Quantum Max Cut on a graph with 6 vertices and 8 edges, with weights

On 6 qubits, hᵢⱼ = (1 − SWAPᵢⱼ)/2 projects on a singlet. Bound the top eigenvalue λ of Σ w hᵢⱼ over the 8 edges:
w = 2 on 1–2, 1–6, 2–3, 4–5
w = 1 on 3–4, 3–5, 4–6, 5–6

Bounds are rounded outwards (lower ones down, upper ones up). Percentages come from the printed bounds, and the share of λ that the matching achieves is rounded down.

Any state's score bounds λ from below. A maximum cut, {1,3,5} | {2,4,6}, misses 3–5, 4–6, and scores 10/2 as a product state. Singlets on the matching 1–6, 2–3, 4–5 leave 1/4 on the other edges, and score 6 + 6/4 = 7.5.

From above, a star of d edges has Σh ≤ (d+1)/2, so the positive parts of 2⟨h⟩ − 1 form a fractional matching. Its dual, yᵢ + yⱼ ≥ w with y = 2 on {1,3} and 1 on {4,5} (0 elsewhere), gives λ ≤ (12 + 6)/2 = 9.

Squares of Hermitian operators are nonnegative, and expand by h² = h and {hᵢⱼ, hᵢₖ} = (hᵢⱼ + hᵢₖ − hⱼₖ)/2. Images are under the 4 symmetries generated by (4 5) and (1 2)(3 6).
  (6 − 2h₁₂ − 5h₁₆)² = 36 − 15h₁₂ − 30h₁₆ − 5h₂₆, weight 2, 2 images
  (3 − 2(h₃₄ + h₃₅ + h₄₅))² = 9 − 6(h₃₄ + h₃₅ + h₄₅), weight 5, 2 images
The weighted sum is ≥ 0, with constant 2×2×36 + 2×5×9 = 234. Dropping non-edges, each coefficient of −h should reach 30w:
  1–2: 2×2×15 = 60
  1–6, 2–3: 2×30 = 60
  3–4, 3–5, 4–6, 5–6: 5×6 = 30
  4–5: 2×5×6 = 60
So λ ≤ 234/30 = 7.8.

Diagonalization certifies 7.73205 ≤ λ ≤ 7.73206. Measured from the lower end, the stars are 16% off and these squares 0.88%. At level k of a hierarchy, a semidefinite program finds the best sum of squares of degree-k polynomials in Paulis or swaps:
  Pauli level 1 (7 moments): λ ≤ 9.0001, 16% off
  swap level 1 (24 moments): λ ≤ 7.73206, <0.001% off
  Pauli level 2 (24 moments): λ ≤ 7.73206, <0.001% off
  swap level 2 (31 moments): λ ≤ 7.73206, <0.001% off

Total spin 3 scores 0. For each lower total spin S, the top eigenvalue, and its bound from swap level 1 with ⟨hS²⟩ = S(S+1)⟨h⟩ imposed:
  S = 2, irrep [5,1], dimension 6 − 1 = 5: x/2 ≈ 3.618, where x² − 10x + 20 = 0; bound 3.626
  S = 1, irrep [4,2], dimension 15 − 6 = 9: x/2 ≈ 6.414, where x² − 20x + 92 = 0; bound 6.416
  S = 0, irrep [3,3], dimension 20 − 15 = 5: x/2 ≈ 7.732, where x² − 24x + 132 = 0; bound 7.733
Only S = 0 has a bound reaching λ.

By the printed squares alone, the matching achieves 7.5/7.8 ≥ 96.1% of λ.